⁴⁵Sc in Elliott's model with Majorana exchange and spin–orbit coupling: Casimir bounds

⁴⁵Sc is modelled as one proton and four neutrons in the pf shell, a finite basis of ten oscillator orbitals, outside ⁴⁰Ca. In MeV,
H = −0.01 Q·Q − 0.5 M − Σl·s,
where Q = Σ √(16π/5) r²Y₂ is Elliott's quadrupole operator within the shell (oscillator length 1), M sums the exchange of positions over all pairs, and Σl·s is the spin–orbit coupling. Bound the ground-state energy E.

Bounds are rounded outwards (lower ones down, upper ones up). Gaps come from the printed numbers.

E is at least the sum of the terms' separate minima, which group theory bounds. Q·Q = 4C − 3L(L + 1) ≤ 4C, with the SU(3) Casimir C = λ² + μ² + λμ + 3λ + 3μ. The orbital symmetry is a Young diagram of 5 boxes, with at most four columns (for the four spin–isospin states), the first two holding at least 4. Its greatest C comes from giving its rows to orbitals (n_z, n_x, n_y) in an extreme order, with λ = Σ(n_z − n_x) and μ = Σ(n_x − n_y). For [3 2],
3·(3,0,0) + 2·(2,1,0) = (13, 2, 0), so (λ, μ) = (11, 2) and C = 186.
M is fixed by the diagram, as pairs in a row minus pairs in a column: 4 − 2 = 2.
The five diagrams are:
diagram | quanta | (λ, μ) | C | M | −0.04 C − 0.5 M
[3 2] | (13, 2, 0) | (11, 2) | 186 | 2 | −8.44
[3 1 1] | 3·(3,0,0) + (2,1,0) + (2,0,1) = (13, 1, 1) | (12, 0) | 180 | 0 | −7.2
[2 2 1] | 2·(3,0,0) + 2·(2,1,0) + (2,0,1) = (12, 2, 1) | (10, 1) | 144 | −2 | −4.76
[2 1 1 1] | 2·(3,0,0) + (2,1,0) + (2,0,1) + (1,2,0) = (11, 3, 1) | (8, 2) | 114 | −5 | −2.06
[1 1 1 1 1] | (3,0,0) + (2,1,0) + (2,0,1) + (1,2,0) + (1,1,1) = (9, 4, 2) | (5, 2) | 60 | −10 | 2.6

Next, l·s is 3/2 in f7/2, 1/2 in p3/2, −1 in p1/2 and −2 in f5/2. Filling in that order with protons and with neutrons, Σl·s ≤ [1·(3/2)] + [4·(3/2)] = 15/2. Together, E ≥ −8.44 − 1·(15/2) = −15.94 MeV.

The density-matrix conditions DQG (⟨O†O⟩ ≥ 0 for O quadratic in the nucleon operators) and T1, T2 (⟨O†O + OO†⟩ ≥ 0 for cubic O), averaged over isospin with ⟨T²⟩ ≥ 15/4, treat the terms together. The caps Q·Q ≤ 744, M ≤ 2 and Σl·s ≤ 15/2 can be added to them. Gaps to the best upper bound are shares of the quadrupole energy's cap, 7.44 MeV, and the relaxations' means are uncertified.
method | bound | gap | ⟨Q·Q⟩ | ⟨M⟩ | ⟨Σl·s⟩ | time
separate minima | ≥ −15.94 | 59% | – | – | – | –
DQG | ≥ −13.45 | 25% | 695.60 | 2.62 | 5.18 | 0.3 s
DQG, caps | ≥ −13.33 | 24% | 671.32 | 2.00 | 5.61 | 0.3 s
DQG, T1, T2 | ≥ −12.93 | 18% | 677.20 | 2.09 | 5.11 | 32 s
DQG, T1, T2, caps | ≥ −12.93 | 18% | 672.86 | 2.00 | 5.20 | 31 s
Hartree–Fock | ≤ −10.87 | – | 525.30 | −0.05 | 5.64 | 0.3 s
diagonalization | ≤ −11.58 | – | 596.81 | 0.49 | 5.37 | 0.8 s

The DQG optimum exceeds M's cap by 0.62. Adding one cap alone raises its bound to −13.33 for M, and the others change nothing to these digits. With T1 and T2, the optimum exceeds M's cap by 0.09. Bounding only the mean of T² admits states of lower isospin, for which these caps needn't hold. In the best trial state, the terms fall short of their caps by 0.01·(744 − 596.81) ≈ 1.47 MeV (Q·Q), 0.5·(2 − 0.49) ≈ 0.76 MeV (M) and 1·(7.5 − 5.37) ≈ 2.13 MeV (Σl·s). In all, −12.93 ≤ E ≤ −11.58 MeV, with the lower bound from the row for DQG, T1 and T2, whose own certificate isn't printed. Since no other term can pass its cap, the ground state has ⟨Q·Q⟩ ≥ (11.58 − 0.5·2 − 1·(15/2))/0.01 ≥ 308.